A moment hierarchy for spins 5/2 on an 11-site fragment of the body-centred cubic lattice

All 11 sites have spin s = 5/2. H = Σ J Sᵢ·Sⱼ over 14 bonds:
J = 1 on 1–5, 2–6, 3–7, 3–8, 4–8, 4–9, 5–7, 5–8, 6–8, 6–9, 7–10, 8–10, 8–11, 9–11
It has 3.6×10⁸ states and 8 site symmetries. Enclose its ground-state energy E₀.

Bounds are rounded outwards (lower ones down, upper ones up). Gaps and percentages come from the printed bounds.

Luttinger–Tisza. As a matrix, J + diag(μ) ⪰ 0 for μ = 1 on {1,2}, 2 on {3,4,10,11}, 3 on {5,6,7,9} and 6 on {8}. Then H + ½Σ μSᵢ² is a sum of squares, and E₀ ≥ −½Σ μ s(s+1) = −½(2×1×8.75 + 4×2×8.75 + 4×3×8.75 + 6×8.75) ≥ −122.500. With s² instead, unentangled states have ⟨H⟩ ≥ −87.500.

Or split H into solvable pieces and their symmetry images, and add up the minima. S(A) sums the spins on the sites A:
  S₈·S(3,4,10,11) ≥ −(5/2)×(10 + 1) = −27.5
  S₇·S(3,5,10) ≥ −(5/2)×(15/2 + 1) = −21.25; likewise S₉·S(4,6,11)
  S₅·S(1,8) ≥ −(5/2)×(5 + 1) = −15; likewise S₆·S(2,8)
So E₀ ≥ −27.5 − 2×21.25 − 2×15 = −100. Luttinger–Tisza's optimum would make S₈·S(3,4,10,11) ≈ −35.0, below its minimum.

From above, couple spins of sizes a and b to c (a ⊗ b → c), step by step. In a coupled state Sᵢ acts as gᵢS(A) (projection theorem), with g = 1 at first. Joining A to B adds the energy K times the product S(A)·S(B), where K = Σ J gᵢgⱼ over the bonds between them:
  Align S(1,2,8) to 15/2: g = 1/3.
  Align S(3,5,10) to 15/2: g = 1/3.
  Align S(4,6,11) to 15/2: g = 1/3.
  S(4,6,11) with S₉, 15/2 ⊗ 5/2 → 5: product (30 − 63.75 − 8.75)/2 = −21.25, K = 3×1×(1/3) = 1, energy −21.25; g scales by (63.75 − 21.25)/30 = 17/12 and −5/12.
  S(3,5,10) with S₇, 15/2 ⊗ 5/2 → 5: product (30 − 63.75 − 8.75)/2 = −21.25, K = 3×1×(1/3) = 1, energy −21.25; g scales by (63.75 − 21.25)/30 = 17/12 and −5/12.
  S(3,5,7,10) with S(4,6,9,11), 5 ⊗ 5 → 10: product (110 − 30 − 30)/2 = 25, K = 0, energy 0; g scales by 1/2 and 1/2.
  S(1,2,8) with S(3…7,9,10,11), 15/2 ⊗ 10 → 5/2: product (8.75 − 63.75 − 110)/2 = −82.5, K = 8×1×(17/72)×(1/3) = 17/27, energy −935/18.
So E₀ ≤ −2×21.25 − 935/18 = −850/9, with S = 5/2.

Matrix-product states of spin 5/2 keeping 10, 30 and 100 multiplets (2 s) certify E₀ ≤ −96.123, −96.1608 and −96.1609. From below, minimize ⟨H⟩ over moments that obey ⟨O†O⟩ ≥ 0 for O in a growing span of operators, and two commutator conditions that any ground state meets. Quadratics are Sᵢ·Sⱼ, Sᵢ×Sⱼ and the symmetric traceless tensors SᵢᵃSⱼᵇ (also with i = j). Gaps are relative to the best trial energy, −96.1609:
  the identity and the 11 spins, which is Luttinger–Tisza with the best μ (21 moments, <0.1 s): E₀ ≥ −122.500, gap 27%
  + quadratics on the 14 bonds (137 moments, <0.1 s): E₀ ≥ −97.280, gap 1.2%
  + quadratics on 35 pairs within distance 2 (339 moments, 0.2 s): E₀ ≥ −96.282, gap 0.13%
  + quadratics on all 55 pairs (442 moments, 0.4 s): E₀ ≥ −96.235, gap 0.077%
  + ⟨[H, Sᵢ·Sⱼ×Sₖ]⟩ = 0 (442 moments, 0.3 s): E₀ ≥ −96.225, gap 0.067%
  + ⟨[O†, [H, O]]⟩ ≥ 0 (442 moments, 1 s): E₀ ≥ −96.212, gap 0.053%
  + Sᵢ(Sⱼ·Sₖ) and Sᵢ·Sⱼ×Sₖ on connected sites (1384 moments, 3 s): E₀ ≥ −96.1625, gap 0.0017%
So −8.74205 ≤ E₀/11 ≤ −8.74190. Entanglement gains at least −87.5 + 96.1609 = 8.6609, and the enclosure's width, 0.0016, is 0.018% of that.

The quadratics gain 26.265 in reaching −96.235. That bound falls to −98.208 (8% of the gain lost) without Sᵢ·Sⱼ, falls to −114.120 (68% of the gain lost) without Sᵢ×Sⱼ and barely changes without the tensors.

Uncertified mean ⟨Sᵢ·Sⱼ⟩ in the last relaxation (trial state in brackets), for 23 of the 55 pairs:
  distance 1: −7.52 (−7.52) on 2 pairs like 1–5, −7.13 (−7.13) on 4 pairs like 3–7, −6.62 (−6.62) on 4 pairs like 3–8, −6.71 (−6.72) on 2 pairs like 5–7, −6.35 (−6.35) on 2 pairs like 5–8
  distance 2: 6.07 (6.07) on 2 pairs like 1–7, 6.07 (6.07) on 2 pairs like 1–8
  distance 3: −6.39 (−6.39) on 4 pairs like 1–3
  distance 4: 5.72 (5.72) on 1–2
The pieces' gap of 4.0% arises as the trial state's unrounded correlations give S₈·S(3,4,10,11) ≈ −26.5 against −27.5, S₇·S(3,5,10) ≈ −20.97 against −21.25 and S₅·S(1,8) ≈ −13.9 against −15.

With ⟨H⟩ at most the trial energy, quadratics and commutators certify that in any ground state ⟨Sᵢ·Sⱼ⟩, averaged over the 2 pairs like 5–8, is in [−6.38, −6.29], below the unentangled limit −6.25. Likewise 8.6 ≤ S(S+1) ≤ 9.4, so the total spin is 5/2. As no loop is frustrated, Lieb–Mattis agrees.